Anticommuting sets for a cluster–Ising model on an infinite chain of corner-sharing tetrahedra

Each site has a spin ½ with Pauli matrices X, Y, Z, and a string is a product of these. H is the sum of h over all shifts of the site numbers by multiples of 3. Enclose the ground-state energy per cell, e₀, for
  (a) h = −Z₁Z₂Z₃X₄Z₅Z₆Z₇ − Z₁X₂Z₃Z₄ − Z₁Z₂X₃Z₄ − 2Y₁Y₂ − 2Y₁Y₃ − 2Y₁Y₄ − 2Y₂Y₃ − 2Y₂Y₄ − 2Y₃Y₄
  (b) h = −Z₁Z₂Z₃X₄Z₅Z₆Z₇ − Z₁X₂Z₃Z₄ − Z₁Z₂X₃Z₄ − X₁X₂ − X₁X₃ − X₁X₄ − X₂X₃ − X₂X₄ − X₃X₄

Bounds are rounded outwards (lower ones down, upper ones up). Percentages come from the rounded numbers as printed.

(a) Giving each term its own lowest eigenvalue, e₀ ≥ −15. After averaging the state over shifts, a string and its shifts have the same mean. These terms anticommute:
  Z₁Z₂Z₃X₄Z₅Z₆Z₇ with Y₇Y₈, Y₇Y₉, Y₇Y₁₀
  Z₁X₂Z₃Z₄ with Y₄Y₅, Y₄Y₆, Y₄Y₇
  Z₁Z₂X₃Z₄ with Y₄Y₅, Y₄Y₆, Y₄Y₇
  Y₁Y₄ with Z₄Z₅Z₆X₇Z₈Z₉Z₁₀, Z₄X₅Z₆Z₇, Z₄Z₅X₆Z₇
  Y₂Y₄ with Z₄Z₅Z₆X₇Z₈Z₉Z₁₀, Z₄X₅Z₆Z₇, Z₄Z₅X₆Z₇
  Y₃Y₄ with Z₄Z₅Z₆X₇Z₈Z₉Z₁₀, Z₄X₅Z₆Z₇, Z₄Z₅X₆Z₇
A sum Σ aP of mutually anticommuting strings squares to Σ a², so it is at least −√(Σ a²). Splitting the terms into such groups,
  −Z₁Z₂X₃Z₄ − 2Y₄Y₆ ≥ −√(1 + 4) = −√5
  −2Y₁Y₄ − Z₄Z₅Z₆X₇Z₈Z₉Z₁₀ ≥ −√(4 + 1) = −√5
  −2Y₃Y₄ − Z₄X₅Z₆Z₇ ≥ −√(4 + 1) = −√5
  −2Y₁Y₂ − 2Y₂Y₃ − 2Y₂Y₄ ≥ −6 (term by term)
and e₀ ≥ −6 − 3√5 ≥ −12.7083.

Putting a = ⟨P⟩ gives Σ⟨P⟩² ≤ 1 on any such set. These inequalities can be added with weights, even where the sets overlap. The weighted sets
  3 × {Y₂Y₃}
  1 × {Z₁Z₂X₃Z₄, Y₄Y₅}
  2 × {Z₁X₂Z₃Z₄, Y₄Y₅}
  3 × {Z₁X₂Z₃Z₄, Y₄Y₆}
  3 × {Y₁Y₄, Z₄Z₅X₆Z₇}
  1 × {Y₂Y₄, Z₄Z₅X₆Z₇}
  2 × {Y₂Y₄, Z₄Z₅Z₆X₇Z₈Z₉Z₁₀}
  3 × {Y₃Y₄, Z₄Z₅Z₆X₇Z₈Z₉Z₁₀}
add up to 5⟨Z₁Z₂Z₃X₄Z₅Z₆Z₇⟩² + 5⟨Z₁X₂Z₃Z₄⟩² + 5⟨Z₁Z₂X₃Z₄⟩² + 3⟨Y₁Y₂⟩² + 3⟨Y₁Y₃⟩² + 3⟨Y₁Y₄⟩² + 3⟨Y₂Y₃⟩² + 3⟨Y₂Y₄⟩² + 3⟨Y₃Y₄⟩² ≤ 18. By Cauchy–Schwarz, with each squared coupling divided by its coefficient in that sum,
  ⟨h⟩² ≤ 18·(1/5 + 1/5 + 1/5 + 4/3 + 4/3 + 4/3 + 4/3 + 4/3 + 4/3) = 774/5,
so e₀ ≥ −12.4419.

For an upper bound, start from the uniform mixture with Y₁Y₂ = Y₁Y₃ = Y₁Y₄ = 1, repeated every three sites. With c = cos θ and s = sin θ, U = exp(iθG/2) has U†PU = cP + i·sPG if P anticommutes with G. Apply U, with all its repeats, for
  G = Z₁Z₂X₃X₄Y₅, c₁ = 40/41, s₁ = −9/41
Only products of the fixed strings have nonzero means in the starting state, so ⟨Z₁Z₂Z₃X₄Z₅Z₆Z₇⟩ = 0, ⟨Z₁X₂Z₃Z₄⟩ = ⟨Z₁Z₂X₃Z₄⟩ = −s₁ = 9/41, ⟨Y₁Y₂⟩ = ⟨Y₁Y₃⟩ = ⟨Y₂Y₄⟩ = ⟨Y₃Y₄⟩ = c₁ = 40/41, ⟨Y₁Y₄⟩ = c₁² = 1600/1681, ⟨Y₂Y₃⟩ = 1. This gives ⟨h⟩ = −9/41 − 9/41 − 2·(40/41) − 2·(40/41) − 2·(1600/1681) − 2 − 2·(40/41) − 2·(40/41) ≤ −12.1475.

Hence −12.4419 ≤ e₀ ≤ −12.1475, a gap of 2.4% of the trial energy's depth below the spectrum's mean (at 0). A ring of 12 sites gives −12.209 (uncertified).

(b) Term by term, e₀ ≥ −9. These terms anticommute:
  Z₁Z₂Z₃X₄Z₅Z₆Z₇ with X₁X₄, X₂X₄, X₃X₄, X₄X₅, X₄X₆, X₄X₇, X₇X₈, X₇X₉, X₇X₁₀
  Z₁X₂Z₃Z₄ with X₁X₂, X₂X₃, X₂X₄, X₄X₅, X₄X₆, X₄X₇
  Z₁Z₂X₃Z₄ with X₁X₃, X₂X₃, X₃X₄, X₄X₅, X₄X₆, X₄X₇
  X₁X₄ with Z₄Z₅Z₆X₇Z₈Z₉Z₁₀, Z₄X₅Z₆Z₇, Z₄Z₅X₆Z₇
  X₂X₄ with Z₄Z₅Z₆X₇Z₈Z₉Z₁₀, Z₄X₅Z₆Z₇, Z₄Z₅X₆Z₇
  X₃X₄ with Z₄Z₅Z₆X₇Z₈Z₉Z₁₀, Z₄X₅Z₆Z₇, Z₄Z₅X₆Z₇
Grouping the terms,
  −X₁X₄ − Z₁Z₂Z₃X₄Z₅Z₆Z₇ ≥ −√(1 + 1) = −√2
  −X₂X₄ − Z₄Z₅X₆Z₇ ≥ −√(1 + 1) = −√2
  −X₃X₄ − Z₄X₅Z₆Z₇ ≥ −√(1 + 1) = −√2
  −X₁X₂ − X₁X₃ − X₂X₃ ≥ −3 (term by term)
and e₀ ≥ −3 − 3√2 ≥ −7.2427.

The weighted sets
  1 × {Z₁Z₂X₃Z₄, X₁X₃}
  1 × {Z₁Z₂X₃Z₄, X₃X₄}
  1 × {Z₁X₂Z₃Z₄, X₁X₂}
  1 × {Z₁X₂Z₃Z₄, X₂X₃}
  1 × {Z₁Z₂Z₃X₄Z₅Z₆Z₇, X₁X₄}
  1 × {Z₁Z₂Z₃X₄Z₅Z₆Z₇, X₂X₄}
add up to 2⟨Z₁Z₂Z₃X₄Z₅Z₆Z₇⟩² + 2⟨Z₁X₂Z₃Z₄⟩² + 2⟨Z₁Z₂X₃Z₄⟩² + ⟨X₁X₂⟩² + ⟨X₁X₃⟩² + ⟨X₁X₄⟩² + ⟨X₂X₃⟩² + ⟨X₂X₄⟩² + ⟨X₃X₄⟩² ≤ 6. By Cauchy–Schwarz,
  ⟨h⟩² ≤ 6·(1/2 + 1/2 + 1/2 + 1 + 1 + 1 + 1 + 1 + 1) = 45,
so e₀ ≥ −3√5 ≥ −6.7083.

For an upper bound, take the uniform mixture with X₁X₂ = X₁X₃ = X₁X₄ = 1, repeated every three sites. Only products of the fixed strings have nonzero means, so ⟨Z₁Z₂Z₃X₄Z₅Z₆Z₇⟩ = ⟨Z₁X₂Z₃Z₄⟩ = ⟨Z₁Z₂X₃Z₄⟩ = 0, ⟨X₂X₃⟩ = ⟨X₂X₄⟩ = ⟨X₃X₄⟩ = 1. This gives ⟨h⟩ = −1 − 1 − 1 − 1 − 1 − 1 = −6.

Hence −6.7083 ≤ e₀ ≤ −6, a gap of 12% of the trial energy's depth below the spectrum's mean (at 0). A ring of 12 sites gives −6.158.